A moment hierarchy for Mn₁₂Fe as a centred wheel with 12 spokes

Sites 1…12 are Mn²⁺ (s = 5/2); site 13 is Fe³⁺ (s = 5/2). H = Σ J Sᵢ·Sⱼ over 24 bonds (model values, cm⁻¹):
J = 4 on 1–13, 2–13, 3–13, 4–13, 5–13, 6–13, 7–13, 8–13, 9–13, 10–13, 11–13, 12–13
J = 3 on 1–2, 1–12, 2–3, 3–4, 4–5, 5–6, 6–7, 7–8, 8–9, 9–10, 10–11, 11–12
It has 1.3×10¹⁰ states and 24 site symmetries. Enclose its ground-state energy E₀.

Bounds are rounded outwards (lower ones down, upper ones up). Gaps and percentages come from the printed bounds.

Luttinger–Tisza. As a matrix, J + diag(μ) ⪰ 0 for μ = 6 on {1…12} and 16 on {13}. Then H + ½Σ μSᵢ² is a sum of squares, and E₀ ≥ −½Σ μ s(s+1) = −½(12×6×8.75 + 16×8.75) ≥ −385.00. With s² instead, unentangled states have ⟨H⟩ ≥ −275.00.

Or split H into solvable pieces and their symmetry images, and add up the minima. S(A) sums the spins on the sites A:
  0.5 S₁·S(2,12) ≥ −0.5×(5/2)×(5 + 1) = −7.5 [12 images]
  S(1,2,13)² ≥ (1/2)×(3/2) = 0.75 [12 images]
Pairs in several pieces get their full J: 2 + 2×0.5 = 3 on 1–2; 2×2 = 4 on 1–13 (and pairs equivalent by symmetry). Subtract the squares' s(s+1) terms, 36×8.75 = 315. So E₀ ≥ −12×7.5 + 12×0.75 − 315 = −396.

From above, couple spins of sizes a and b to c (a ⊗ b → c), step by step. In a coupled state Sᵢ acts as gᵢS(A) (projection theorem), with g = 1 at first. Joining A to B adds the energy K times the product S(A)·S(B), where K = Σ J gᵢgⱼ over the bonds between them:
  Align S(1,3,5,7,9,11) to 15: g = 1/6.
  Align S(2,4,6,8,10,12) to 15: g = 1/6.
  S(1,3,5,7,9,11) with S(2,4,6,8,10,12), 15 ⊗ 15 → 9: product (90 − 240 − 240)/2 = −195, K = 12×3×(1/6)×(1/6) = 1, energy −195; g scales by 1/2 and 1/2.
  S(1…12) with S₁₃, 9 ⊗ 5/2 → 13/2: product (48.75 − 90 − 8.75)/2 = −25, K = 12×4×(1/12) = 4, energy −100.
So E₀ ≤ −195 − 100 = −295, with S = 13/2.

Matrix-product states of spin 13/2 keeping 10, 30, 100 and 300 multiplets (12 s) certify E₀ ≤ −298.30, −308.41, −310.27 and −310.37. From below, minimize ⟨H⟩ over moments that obey ⟨O†O⟩ ≥ 0 for O in a growing span of operators, and two commutator conditions that any ground state meets. Quadratics are Sᵢ·Sⱼ, Sᵢ×Sⱼ and the symmetric traceless tensors SᵢᵃSⱼᵇ (also with i = j). Gaps are relative to the best trial energy, −310.37:
  the identity and the 13 spins, which is Luttinger–Tisza with the best μ (7 moments, <0.1 s): E₀ ≥ −385.00, gap 24%
  + quadratics on the 24 bonds (61 moments, <0.1 s): E₀ ≥ −326.67, gap 5.3%
  + quadratics on all 78 pairs (170 moments, 0.2 s): E₀ ≥ −313.48, gap 1.0%
  + ⟨[H, Sᵢ·Sⱼ×Sₖ]⟩ = 0 (170 moments, 0.1 s): E₀ ≥ −313.43, gap 0.99%
  + ⟨[O†, [H, O]]⟩ ≥ 0 (170 moments, 0.4 s): E₀ ≥ −312.95, gap 0.83%
  + Sᵢ(Sⱼ·Sₖ) and Sᵢ·Sⱼ×Sₖ on connected sites (942 moments, 2 s): E₀ ≥ −310.79, gap 0.14%
So −23.907 ≤ E₀/13 ≤ −23.874. Entanglement gains at least −275 + 310.37 = 35.37 cm⁻¹, and the enclosure's width, 0.42, is 1.2% of that.

The quadratics gain 71.52 in reaching −313.48. That bound falls to −326.04 (18% of the gain lost) without Sᵢ·Sⱼ, falls to −370.68 (80% of the gain lost) without Sᵢ×Sⱼ and barely changes without the tensors.

Uncertified mean ⟨Sᵢ·Sⱼ⟩ in the last relaxation (trial state in brackets):
  distance 1: −5.93 (−5.84) on 12 pairs like 1–2, −2.03 (−2.08) on 12 pairs like 1–13
  distance 2: 5.82 (5.83) on 12 pairs like 1–3, −4.44 (−4.41) on 12 pairs like 1–4, 5.29 (5.33) on 12 pairs like 1–5, −4.16 (−4.14) on 12 pairs like 1–6, 5.17 (5.22) on 6 pairs like 1–7
The pieces' gap of 28% arises as the trial state's unrounded correlations give 0.5 S₁·S(2,12) ≈ −5.8 against −7.5 and S(1,2,13)² ≈ 6.2 against 0.75.

With ⟨H⟩ at most the trial energy, quadratics and commutators certify that in any ground state ⟨Sᵢ·Sⱼ⟩, averaged over the 12 pairs like 1–13, is in [−2.54, −1.61], out of [−8.75, 6.25]. Likewise 22.3 ≤ S(S+1) ≤ 84.3, so the total spin is between 9/2 and 17/2.